An off-centre donor in a flat parabolic wire

The confinement has ω_x = 0.5. In effective atomic units and without spin, H = ½p² + 0.125(x − 0.5)² − 1/r. Enclose E, the second level with odd parity under y → −y, in the 2D continuum.

Bounds, including intermediate ones, are rounded outwards (lower ones down, upper ones up). Gaps and percentages come from the printed numbers.

Expanded, H = H₀ − 1/r with H₀ = ½p² + 0.125x² − 0.125x + 0.03125. Its normal modes have Ω = 0.5 along x, and motion along y is free. So its spectrum in the sector starts at E₀ = 0.25.

Dropping the harmonic terms leaves the Coulomb level n = 5/2, so E ≥ −2/25. Giving 0.31p² to the attraction puts its level n = 5/2 at −0.08/0.62. Then H₀ − 0.31p² starts at 0.25·√0.38 ≥ 0.15411. Together, E ≥ 0.02507.

To prove E ≥ ε, show that H − ε has at most one negative eigenvalue. For a share t of the kinetic energy, write H − ε = [t(p² + λ²)/2 − 1/r] + W. The bracket is diagonal in the Sturmians, which are Coulomb functions with the common exponent λ and ⟨1/r⟩ = 1. Its entries are tλn − 1, with n = radial nodes + |m| + ½, so only the first few are negative. If W ≥ 0, then W ≥ WP(PWP)⁻¹PW for any projector P (Aronszajn), and with P on a few Sturmians that leaves a finite matrix.

Now P takes all Sturmians with n ≤ N. The upper bound is Rayleigh–Ritz's in the same shells, with its own λ, and both are checked in interval arithmetic.
N | functions | λ | t | lower | upper | gap/binding | seconds, given λ
5/2 | 3 | 0.85 | 0.42 | 0.03 | 0.63 | 6.0 | 0.02
7/2 | 6 | 0.9 | 0.31 | 0.082 | 0.40 | 3.2 | 0.02
11/2 | 15 | 1 | 0.22 | 0.110 | 0.245 | 1.4 | 0.03
15/2 | 28 | 1 | 0.193 | 0.128 | 0.195 | 0.67 | 0.03
21/2 | 55 | 1 | 0.18 | 0.135 | 0.168 | 0.33 | 0.04
29/2 | 105 | 1.2 | 0.126 | 0.1417 | 0.1548 | 0.13 | 0.09
41/2 | 210 | 1.5 | 0.081 | 0.1479 | 0.15103 | 0.031 | 0.1
57/2 | 406 | 2 | 0.046 | 0.15008 | 0.150452 | 0.0037 | 0.5
73/2 | 666 | 2 | 0.046 | 0.150374 | 0.150412 | 3.8e-4 | 1
The binding energy obeys 0.099588 ≤ E₀ − E ≤ 0.099626, and relative gaps use its lower end. The earlier lower bounds fall short of the best upper one by 231% (free atom) and 126% (shared kinetic energy).

Keeping only the lowest angular momenta, at N = 41/2 and the same λ, with t searched afresh:
max abs(m) | its weight in ψ at N = 73/2 (uncertified) | lower | upper
1 | 0.4587 | −0.06 | 0.61
2 | 0.0084 | 0.02 | 0.53
3 | 0.2623 | 0.061 | 0.34
4 | 0.0158 | 0.099 | 0.31
5 | 0.1297 | 0.118 | 0.237

The best Ritz function's moments (uncertified) are ⟨1/r⟩ ≈ 0.186, ⟨x²⟩ ≈ 1.21, ⟨y²⟩ ≈ 64.0 and ⟨x⟩ ≈ 0.477.

Other levels, bounded the same way:
sector | level | lower | upper | level − E ≥ | ≤
even in y | 1 | −1.947218 | −1.947189 | −2.097630 | −2.097563
odd in y | 1 | −0.061790 | −0.061780 | −0.212202 | −0.212154

Varying the offset, which leaves E₀ the same:
offset | binding at least | at most
0.05 | 0.10096 | 0.10134
0.3 | 0.10046 | 0.10082
0.5 | 0.099588 | 0.099626
0.65 | 0.09856 | 0.09892